A sum of squares for two coupled anharmonic coordinates

(a) A particle in two dimensions has H = −∇² + V with V = x⁴/2 + 4y⁴ + x²y + y²/4 (ħ²/2m = 1). E₀ is its lowest energy. Enclose E₀ between a sum of squares and a Gaussian.
(b) As in (a), with V = x⁴/2 + 4y⁴ + x²y + 2y².
(c) As in (a), with V = x⁴/2 + 4y⁴ + x²y + 9y².

Bounds are rounded outwards (lower ones down, upper ones up). Gaps and percentages come from the rounded numbers as printed.

(a) For any real vector field W, H = ΣAᵢ†Aᵢ + U with Aᵢ = ∂ᵢ + Wᵢ and U = V + div W − |W|². So E₀ ≥ min U.

W = (2x/3, 2y/3) has div W = 4/3 and |W|² = 4x²/9 + 4y²/9, so
  U = x⁴/2 + 4y⁴ + x²y − 4x²/9 − 7y²/36 + 4/3
    = (1/2)(x² − y² + y/4 − 25/36)² + (7/2)(y² + y/28 − 41/252)² + (xy + 3x/8)² + 7x²/64 + (3/14)(y + 1/2)² + 613/648
and E₀ ≥ 613/648 > 0.94.

W = (x/2, 3y/2) has div W = 2 and |W|² = x²/4 + 9y²/4, so
  U = x⁴/2 + 4y⁴ + x²y − x²/4 − 2y² + 2
    = (1/2)(x² + y − 1/4)² + 4(y² − 3/8)² + (1/2)(y + 1/4)² + 11/8
and E₀ ≥ 11/8 > 1.37.

W = (2x/3, 4y/3 + 1/6) has div W = 2 and |W|² = 4x²/9 + 16y²/9 + 4y/9 + 1/36, so
  U = x⁴/2 + 4y⁴ + x²y − 4x²/9 − 55y²/36 − 4y/9 + 71/36
    = (1/2)(x² + y − 4/9)² + 4(y² − 79/288)² + y²/6 + 3623/2304
and E₀ ≥ 3623/2304 > 1.57.

W = (3x/4, x²/4 + 7y/4) has div W = 5/2 and |W|² = x⁴/16 + 7x²y/8 + 9x²/16 + 49y²/16, so
  U = 7x⁴/16 + 4y⁴ + x²y/8 − 9x²/16 − 45y²/16 + 5/2
    = (7/16)(x² + y/7 − 9/14)² + 4(y² − 49/128)² + (27/112)(y + 1/6)² + 7071/4096
and E₀ ≥ 7071/4096 > 1.72.

Upper bound. Let ψ² be Gaussian with variances (α, β) and mean (0, y₀), so that its kinetic energy is 1/(4α) + 1/(4β). Here ⟨V⟩ = 3α²/2 + 4y₀⁴ + 24y₀²β + 12β² + y₀α + y₀²/4 + β/4. With α = 2/5, β = 1/5 and y₀ = 0, E₀ ≤ (5/8 + 5/4) + (6/25 + 12/25 + 1/20) = 529/200 < 2.65.

So 1.72 ≤ E₀ ≤ 2.65, a gap of 36% of the zero-point energy (2.57). Numerically (uncertified) E₀ ≈ 2.562. On the same scale the lower bounds 0.94, 1.37, 1.57 and 1.72 miss it by 63%, 46%, 39% and 33%, and the upper by 3.4%.

(b) W = (x, y) has div W = 2 and |W|² = x² + y², so
  U = x⁴/2 + 4y⁴ + x²y − x² + y² + 2
    = (1/2)(x² − 3y²/4 + y/4 − 5/4)² + (119/32)(y² + 3y/119 − 15/119)² + (3/4)(xy + x/2)² + x²/16 + (115/119)(y + 4/23)² + 26/23
and E₀ ≥ 26/23 > 1.13.

W = (x/2, 2y) has div W = 5/2 and |W|² = x²/4 + 4y², so
  U = x⁴/2 + 4y⁴ + x²y − x²/4 − 2y² + 5/2
    = (1/2)(x² + y − 1/4)² + 4(y² − 3/8)² + (1/2)(y + 1/4)² + 15/8
and E₀ ≥ 15/8 > 1.87.

W = (4x/5, 9y/5 + 1/5) has div W = 13/5 and |W|² = 16x²/25 + 81y²/25 + 18y/25 + 1/25, so
  U = x⁴/2 + 4y⁴ + x²y − 16x²/25 − 31y²/25 − 18y/25 + 64/25
    = (1/2)(x² + y − 16/25)² + 4(y² − 23/100)² + (1/10)(y − 2/5)² + 5319/2500
and E₀ ≥ 5319/2500 > 2.12.

W = (3x/4, x²/4 + 2y) has div W = 11/4 and |W|² = x⁴/16 + x²y + 9x²/16 + 4y², so
  U = 7x⁴/16 + 4y⁴ − 9x²/16 − 2y² + 11/4
    = (7/16)(x² − 9/14)² + 4(y² − 1/4)² + 1039/448
and E₀ ≥ 1039/448 > 2.31.

Upper bound. Here ⟨V⟩ = 3α²/2 + 4y₀⁴ + 24y₀²β + 12β² + y₀α + 2y₀² + 2β. With α = 2/5, β = 1/5 and y₀ = 0, E₀ ≤ (5/8 + 5/4) + (6/25 + 12/25 + 2/5) = 599/200 < 3.00.

So 2.31 ≤ E₀ ≤ 3.00, a gap of 24% of the zero-point energy. Numerically (uncertified) E₀ ≈ 2.935. On the same scale the lower bounds 1.13, 1.87, 2.12 and 2.31 miss it by 61%, 36%, 28% and 21%, and the upper by 2.2%.

(c) W = (x, y) has div W = 2 and |W|² = x² + y², so
  U = x⁴/2 + 4y⁴ + x²y − x² + 8y² + 2
    = (1/2)(x² − 2y² + y − 1)² + 2(y² + y/2)² + 2x²y² + 5(y + 1/10)² + 29/20
and E₀ ≥ 29/20 = 1.45.

W = (x/2, 3y) has div W = 7/2 and |W|² = x²/4 + 9y², so
  U = x⁴/2 + 4y⁴ + x²y − x²/4 + 7/2
    = (1/2)(x² + y − 1/4)² + 4(y² − 1/8)² + (1/2)(y + 1/4)² + 27/8
and E₀ ≥ 27/8 > 3.37.

W = (4x/5, 16y/5 + 1/10) has div W = 4 and |W|² = 16x²/25 + 256y²/25 + 16y/25 + 1/100, so
  U = x⁴/2 + 4y⁴ + x²y − 16x²/25 − 31y²/25 − 16y/25 + 399/100
    = (1/2)(x² + y − 16/25)² + 4(y² − 23/100)² + y²/10 + 4467/1250
and E₀ ≥ 4467/1250 > 3.57.

W = (5x/6, x²/6 + 19y/6) has div W = 4 and |W|² = x⁴/36 + 19x²y/18 + 25x²/36 + 361y²/36, so
  U = 17x⁴/36 + 4y⁴ − x²y/18 − 25x²/36 − 37y²/36 + 4
    = (17/36)(x² − y/17 − 25/34)² + 4(y² − 23/144)² + (38/153)(y − 25/304)² + 717241/196992
and E₀ ≥ 717241/196992 > 3.64.

Upper bound. Here ⟨V⟩ = 3α²/2 + 4y₀⁴ + 24y₀²β + 12β² + y₀α + 9y₀² + 9β. With α = 2/5, β = 3/20 and y₀ = −1/50, E₀ ≤ (5/8 + 5/3) + (6/25 + 212063/781250 − 1/125 + 846/625) < 4.15.

So 3.64 ≤ E₀ ≤ 4.15, a gap of 12% of the zero-point energy. Numerically (uncertified) E₀ ≈ 4.109. On the same scale the lower bounds 1.45, 3.37, 3.57 and 3.64 miss it by 65%, 18%, 13% and 11%, and the upper by 1.0%.